The anatomy of a DQG certificate for dichloroacetylene (ClCCCl) with C1–C2 at 2 Å, (10e, 8o)

The model geometry is linear, with these bond lengths in Å: C1–Cl1, C2–Cl2 1.63; C1–C2 1.20. From there C1–C2 is set to 2 Å, the pieces moving rigidly. H is the Coulomb Hamiltonian of 10 electrons in the 8 natural orbitals of a ¹Ag CASSCF/def2-SVP solution, with 18 inner orbitals (6 ag, 1 b₂g, 1 b₃g, 6 b₁u, 2 b₂u, 2 b₃u) kept full. This finite model is defined by its integrals in double precision, and its lower bounds say nothing about the continuum.

Orbitals (D2h labels; main atomic weights):
1 (b₂g), 2 (b₃g): π(C–Cl); Cl 3p 92%
3 (ag): σ(C1–C2); C 2s 55%, C 2p 44%
4 (b₂u), 5 (b₃u): π(C1–C2); C 2p 95%
6 (b₂g), 7 (b₃g): π*(C1–C2); C 2p 92%
8 (b₁u): σ*(C1–C2); C 2s 63%, C 2p 27%

The determinant Φ with occupations |22222000⟩ lies at −993.7985 hartree. E is H's lowest singlet eigenvalue, in millihartree (mEh) from there, and −E will be called the correlation energy. Which spin and symmetry blocks of the D, Q and G conditions carry the lower bound, and which squares hold its slack?

Energy bounds are rounded outwards (lower ones down, upper ones up). The gaps and percentages that follow come from the printed numbers, except the channels' shares in Φ and Ψ, which are rounded to add up to 100%.

⟨H⟩ is linear in the one- and two-electron density matrices (the moments), so its minimum under conditions that every state obeys is a lower bound, here certified in interval arithmetic. The minimizing moments are called the optimum. With annihilators a, occupations n = a†a and their total N, ⟨B†B⟩ ≥ 0 for any linear combination B of monomials aa (D), a†a† (Q) or a†a (G). For aaa (T1) or a†aa (T2), the three-electron terms cancel in ⟨B†B + BB†⟩ ≥ 0. T2′ is ⟨B†B + CC†⟩ ≥ 0, where C is of type a†aa and B adds single annihilators to it. The moments are spin-invariant, and obey the sum rules ⟨X(N − 10)⟩ = ⟨XS_z⟩ = 0 for X = 1 or a†a. So the 10 electrons form 15 singlet and 30 triplet pairs, and the 6 holes 6 and 9. The singlet operators are P(p,q) = (a_p↑a_q↓ + a_q↑a_p↓)/√2, P(p,p) = a_p↑a_p↓ and C(p,q) = (a†_p↑a_q↑ + a†_p↓a_q↓)/√2, and the triplets are represented by R(p,q) = a_p↑a_q↑ and M(p,q) = a†_p↑a_q↓. Each condition thus splits into a singlet and a triplet channel, which are matrices with a row for each operator.

Full CI (178 ¹Ag functions) gives a state Ψ with the leading weights |22222000⟩ 0.524, |22211110⟩ 0.087, |22220200⟩ 0.085, |22202020⟩ 0.085, |22121101⟩ 0.046, |22112011⟩ 0.046 and occupations 1.999, 1.999, 1.803, 1.536, 1.536, 0.433, 0.433, 0.262. With such a weight, Φ may lie well above the Hartree–Fock determinant, which would make relative gaps look smaller. Ψ proves E ≤ −294.58 and is numerically exact, so a lower bound's gap to that is its own slack. DQG gives E ≥ −312.96 in 0.07 s, a gap of 18.38 mEh, or 6.2% of the correlation energy.

The multipliers found write H − L = Σ w B†B, with L the bound and w ≥ 0 in mEh, up to the sum rules and the spin average. So in Φ the squares add up to −L = 312.96 mEh. These are the largest, with the leading terms of each normalized B (all such details are uncertified).
block | terms of B that annihilate Φ | its other terms | w | ⟨B†B⟩ in Φ | product
G singlet B₁u | 0.54 C(3,8) − 0.47 C(4,7) + 0.47 C(5,6) + … | 0.32 C(6,5) − 0.32 C(7,4) + 0.21 C(8,3) | 848 | 0.24 | 204
D singlet Ag | 0.54 P(6,6) + 0.54 P(7,7) + 0.47 P(8,8) + … | 0.30 P(4,4) + 0.30 P(5,5) + 0.09 P(3,3) + … | 118 | 0.19 | 22.4
Q singlet Ag | 0.94 P†(3,3) + 0.17 P†(4,4) + 0.17 P†(5,5) + … | 0.20 P†(8,8) + 0.08 P†(6,6) + 0.08 P†(7,7) | 214 | 0.054 | 11.6
G triplet B₁u | 0.67 M(3,8) + 0.42 M(1,5) + 0.42 M(2,4) + … | −0.21 M(6,5) + 0.21 M(7,4) − 0.15 M(8,3) | 82.2 | 0.11 | 9.04
That is 79% of the sum.

In Ψ they add up to the gap, and the bound would be exact if every B annihilated Ψ. These are the largest there.
block | terms of B that annihilate Φ | its other terms | w | ⟨B†B⟩ in Ψ | product
Q triplet B₁u | 0.87 R†(3,8) − 0.26 R†(4,7) + 0.26 R†(5,6) + … | none above 0.01 | 185 | 0.016 | 2.96
G singlet B₁u | 0.54 C(3,8) − 0.47 C(4,7) + 0.47 C(5,6) + … | 0.32 C(6,5) − 0.32 C(7,4) + 0.21 C(8,3) | 848 | 0.0034 | 2.88
G triplet Au | 0.62 M(4,6) + 0.62 M(5,7) − 0.31 M(1,4) + … | 0.16 M(6,4) + 0.16 M(7,5) | 32.3 | 0.033 | 1.07
G singlet B₁u | 0.70 C(3,8) − 0.39 C(1,5) − 0.39 C(2,4) + … | −0.04 C(8,3) + 0.02 C(6,5) − 0.02 C(7,4) | 31.1 | 0.032 | 0.995
That is 43% of the sum.

Each channel's share of those two sums, over all its squares before rounding, and the bound without it:
channel | rows | in Φ | in Ψ | E ≥ without it | factor on the gap
D singlet | 36 | 15% | 10% | −322.9 | ×1.54
D triplet | 28 | < 1% | < 1% | −312.96 | ×1.00
Q singlet | 36 | 10% | 13% | −329.4 | ×1.89
Q triplet | 28 | < 1% | 20% | −318.3 | ×1.29
G singlet | 64 | 72% | 44% | −1415 | ×61.0
G triplet | 64 | 3% | 13% | −323.6 | ×1.58

Without the G singlet, the optimum violates G, for example on orbitals 3 [σ(C1–C2)], 5 [π(C1–C2)], 6 [π*(C1–C2)] and 8 [σ*(C1–C2)]. Take B₁ = a†₈↓a₃↓, B₂ = a†₆↓a₅↓ and B₃ = a†₃↑a₈↑.
rounded mean of | Ψ | optimum
B₁†B₁ = n₃↓(1−n₈↓) = n₃↓ − n₃↓n₈↓ | 0.835 | 0.644
B₂†B₂ = n₅↓(1−n₆↓) = n₅↓ − n₅↓n₆↓ | 0.721 | 0.641
B₃†B₃ = (1−n₃↑)n₈↑ = n₈↑ − n₃↑n₈↑ | 0.064 | 0.356
B₁†B₂ = a†₃↓a₈↓a†₆↓a₅↓ = −a†₃↓a†₆↓a₈↓a₅↓ | 0.069 | 0.000
B₁†B₃ = a†₃↓a₈↓a†₃↑a₈↑ = a†₃↑a†₃↓a₈↓a₈↑ | −0.167 | −0.479
B₂†B₃ = a†₅↓a₆↓a†₃↑a₈↑ = −a†₃↑a†₅↓a₈↑a₆↓ | −0.110 | −0.478
For B = B₁ + B₂ + 2B₃, the last column gives ⟨B†B⟩ = 0.644 + 0.641 + 4×0.356 + 2×0.000 − 4×0.479 − 4×0.478 = −1.119, against 0.842 in Ψ.

Without the Q singlet, the optimum violates Q, for example on orbital 3 [σ(C1–C2)]. For B = a†₃↑a†₃↓, B†B = (1−n₃↑)(1−n₃↓) = 1 − n₃↑ − n₃↓ + n₃↑n₃↓ has the mean 0.038 in Ψ, but −0.027 in that optimum.

Without the G triplet, the optimum violates G, for example on orbitals 4, 5 [π(C1–C2)]. Take B₁ = a†₄↑a₄↓ and B₂ = a†₅↑a₅↓.
rounded mean of | Ψ | optimum
B₁†B₁ = (1−n₄↑)n₄↓ = n₄↓ − n₄↑n₄↓ | 0.077 | 0.026
B₂†B₂ = (1−n₅↑)n₅↓ = n₅↓ − n₅↑n₅↓ | 0.077 | 0.026
B₁†B₂ = a†₄↓a₄↑a†₅↑a₅↓ = a†₄↓a†₅↑a₅↓a₄↑ | −0.043 | −0.052
In the last column the cross term's size exceeds the Cauchy–Schwarz limit √(0.026×0.026) = 0.026. For B = B₁ + B₂, ⟨B†B⟩ = 0.026 + 0.026 − 2×0.052 = −0.052, against 0.068 in Ψ.

Without the D singlet, the optimum violates D, for example on orbitals 4 [π(C1–C2)] and 7 [π*(C1–C2)]. Take B₁ = a₄↓a₄↑ and B₂ = a₇↓a₇↑.
rounded mean of | Ψ | optimum
B₁†B₁ = n₄↑n₄↓ | 0.691 | 0.657
B₂†B₂ = n₇↑n₇↓ | 0.139 | 0.060
B₁†B₂ = a†₄↑a†₄↓a₇↓a₇↑ | −0.305 | −0.290
In the last column the cross term's size exceeds the Cauchy–Schwarz limit √(0.657×0.060) = 0.199. For B = B₁ + 2B₂, ⟨B†B⟩ = 0.657 + 4×0.060 − 4×0.290 = −0.263, against 0.027 in Ψ.

Without the Q triplet, the optimum violates Q, for example on orbitals 3 [σ(C1–C2)] and 8 [σ*(C1–C2)]. For B = a†₃↑a†₈↑, B†B = (1−n₃↑)(1−n₈↑) = 1 − n₃↑ − n₈↑ + n₃↑n₈↑ has the mean 0.034 in Ψ, but −0.016 in that optimum.

Dropping a single symmetry block of G gives these lower bounds, and factors on the gap.
symmetry | rows | singlet | triplet
Ag | 12 | −316.0 (×1.17) | −318.7 (×1.31)
B₁g | 10 | −317.8 (×1.26) | −312.96 (×1.00)
B₂g | 6 | −316.9 (×1.21) | −312.96 (×1.00)
B₃g | 6 | −316.9 (×1.21) | −312.96 (×1.00)
Au | 8 | −313.25 (×1.02) | −313.20 (×1.01)
B₁u | 10 | −1415 (×61.0) | −313.95 (×1.05)
B₂u | 6 | −325.7 (×1.69) | −312.96 (×1.00)
B₃u | 6 | −325.7 (×1.69) | −312.96 (×1.00)

Adding three-index channels to DQG, one at a time:
added | rows | E ≥ | gap closed | seconds
T1 doublet | 168 | −306.12 | 37% | 0.1
T1 quartet | 56 | −311.41 | 8.4% | 0.08
T2′ doublet | 520 | −299.42 | 74% | 0.4
T2′ quartet | 224 | −306.60 | 35% | 0.1
all four | 968 | −299.32 | 74% | 0.6